Bounds on the magnetization curve of the spin-1/2 Heisenberg antiferromagnet on the staggered dimer square lattice, J = (3/4, 1/2, 1)

Spins 1/2 sit on the infinite staggered dimer square lattice. Its 2D cell has two sites (A1, A2), and A2(−1,1) is A2 shifted by (−1,1) cells. Each cell's four bonds form three symmetry classes:
class 1, J₁ = 3/4: A1–A2 (making dimers)
class 2, J₂ = 1/2: A1–A2(−1,1) (making dimers)
class 3, J₃ = 1: A1–A2(−1,0), A1–A2(0,1) (making chains)
H = Σ J Sᵢ·Sⱼ − h Σ Sᶻᵢ counts each bond once, with ħ = 1. Bound the ground-state energy per site e at every h ≥ 0, and the field h* at which all spins become polarized.

Decimal bounds and ranges are rounded outwards (lower ends down, upper ends up). Gaps and the trial energy's size come from the rounded bounds.

Let c₁, c₂, c₃ be the mean of ⟨S·S⟩ over each class, and m that of ⟨Sᶻ⟩. Then e = (3/8)c₁ + (1/4)c₂ + c₃ − hm. A piece with total spin T has Tᶻ ≤ T, so any rising line under its levels, plotted against T, is an operator inequality in Tᶻ. Averaged over the piece's symmetry copies, it holds for these means in any state. S₁, S₂, … are a piece's spins as listed, and a sum of spins shares its letter with its quantum number.

The bond A1–A2 has levels −3/4, 1/4 at T = 0, 1, so c₁ ≥ max[−3/4, 2m − 3/4].
The bond A1–A2(−1,1) likewise gives c₂ ≥ max[−3/4, 2m − 3/4].
The bond A1–A2(−1,0) likewise gives c₃ ≥ max[−3/4, 2m − 3/4].
(a) On the four-arm star {A1, A2, A2(−1,0), A2(0,1), A2(−1,1)}, K = S₂+S₃+S₄+S₅ and T = S₁+K give S₁·K = (1/2)T(T+1) − (1/2)K(K+1) − 3/8. Its lowest level for each T is −1, −3/2, 1 at T = 1/2, 3/2, 5/2, and Tᶻ averages to 5m. So
  c₁ + c₂ + 2c₃ ≥ max[−3/2, (25/2)m − 21/4].
(b) On the three-arm star {A1, A2, A2(−1,0), A2(0,1)}, K = S₂+S₃+S₄ and T = S₁+K give S₁·K = (1/2)T(T+1) − (1/2)K(K+1) − 3/8. Its lowest level for each T is −3/4, −5/4, 3/4 at T = 0, 1, 2, and Tᶻ averages to 4m. So
  c₁ + 2c₃ ≥ max[−5/4, 8m − 13/4].
(c) On the square {A1, A1(1,0), A2, A2(0,1)} (opposite corners first), K = S₁+S₂, L = S₃+S₄ and T = K+L give K·L = (1/2)T(T+1) − (1/2)L(L+1) − (1/2)K(K+1). Its lowest level for each T is −2, −1, 1 at T = 0, 1, 2, and Tᶻ averages to 4m. So
  c₁ + c₂ + 2c₃ ≥ max[−2, 4m − 2, 8m − 3].

Minimizing e under these, with c₁ ≤ 1/4, c₂ ≤ 1/4, c₃ ≤ 1/4 and |m| ≤ 1/2, gives a broken line:
h | optimal c₁, c₂, c₃ | optimal m | e ≥
0 to 1/2 | 1/4, −1/4, −3/4 | 0 | −23/32
1/2 to 3/2 | −1/4, −1/4, −1/2 | 1/8 | −21/32 − (1/8)h
3/2 to 9/4 | −5/12, −1/12, −5/12 | 1/6 | −19/32 − (1/6)h
9/4 to 13/4 | −1/4, −1/4, −1/4 | 1/4 | −13/32 − (1/4)h
above 13/4 | 1/4, 1/4, 1/4 | 1/2 | 13/32 − (1/2)h
As e is concave in h, and its slope is at least −1/2, only the corners need proof, each by a positive combination of the inequalities:
  h = 0: e = (1/4)c₃ + (1/4)(c₁ + c₂ + 2c₃) + (1/8)(c₁ + 2c₃) ≥ −3/16 − 3/8 − 5/32 = −23/32
  h = 1/2: e = (1/4)(c₃ − 2m) + (1/4)(c₁ + c₂ + 2c₃) + (1/8)(c₁ + 2c₃) ≥ −3/16 − 3/8 − 5/32 = −23/32
  h = 3/2: e = (1/4)(c₃ − 2m) + (1/8)(c₁ + 2c₃) + (1/4)(c₁ + c₂ + 2c₃ − 4m) ≥ −3/16 − 5/32 − 1/2 = −27/32
  h = 9/4: e = (1/8)(c₁ − 2m) + (1/2)(c₃ − 2m) + (1/4)(c₁ + c₂ + 2c₃ − 4m) ≥ −3/32 − 3/8 − 1/2 = −31/32
  h = 13/4: e = (3/8)(c₁ − 2m) + (1/4)(c₂ − 2m) + (c₃ − 2m) ≥ −9/32 − 3/16 − 3/4 = −39/32

Trial states give upper bounds. In the cone state the spins have azimuth 0° at A1, 180° at A2 in every cell, and one polar angle θ. So e ≤ −(13/32) sin²θ + (13/32) cos²θ − (1/2)h cos θ, which is least at cos θ = (4/13)h, up to 1.
State 1 has A1 down and the rest up: c₁ = −1/4, c₂ = −1/4, c₃ = −1/4 and m = 0, so e ≤ −13/32.
State 2 has all spins up: c₁ = 1/4, c₂ = 1/4, c₃ = 1/4 and m = 1/2, so e ≤ 13/32 − (1/2)h.

The pieces are added one at a time below. Gaps are relative to 0.406, the size of the trial energy at h = 0. The last column is what the inequalities allow once e is at most the trial energy, before that is rounded.
h | e ≥ from bonds | with (a) | with (b) | with (c) | e ≤ | gap | m over its saturated value
0 | −1.219 | −0.782 | −0.719 | −0.719 | −0.406 (state 1) | 77% | ≤ 0.50
0.5 | −1.219 | −0.782 | −0.719 | −0.719 | −0.425 (cone) | 72% | ≤ 0.58
1 | −1.219 | −0.823 | −0.803 | −0.782 | −0.483 (cone) | 74% | ≤ 0.66
1.5 | −1.219 | −0.891 | −0.891 | −0.844 | −0.579 (cone) | 65% | ≤ 0.74
2 | −1.219 | −0.985 | −0.985 | −0.928 | −0.713 (cone) | 53% | ≤ 0.81
2.5 | −1.219 | −1.079 | −1.079 | −1.032 | −0.887 (cone) | 36% | 0.16 to 0.89
3 | −1.219 | −1.172 | −1.172 | −1.157 | −1.098 (cone) | 15% | 0.34 to 0.97

Above h = 13/4 the lower bound equals the polarized state's energy, so h* ≤ 13/4 = 3.25. The cone is lower than that state up to h = 13/4. So h* = 13/4 exactly.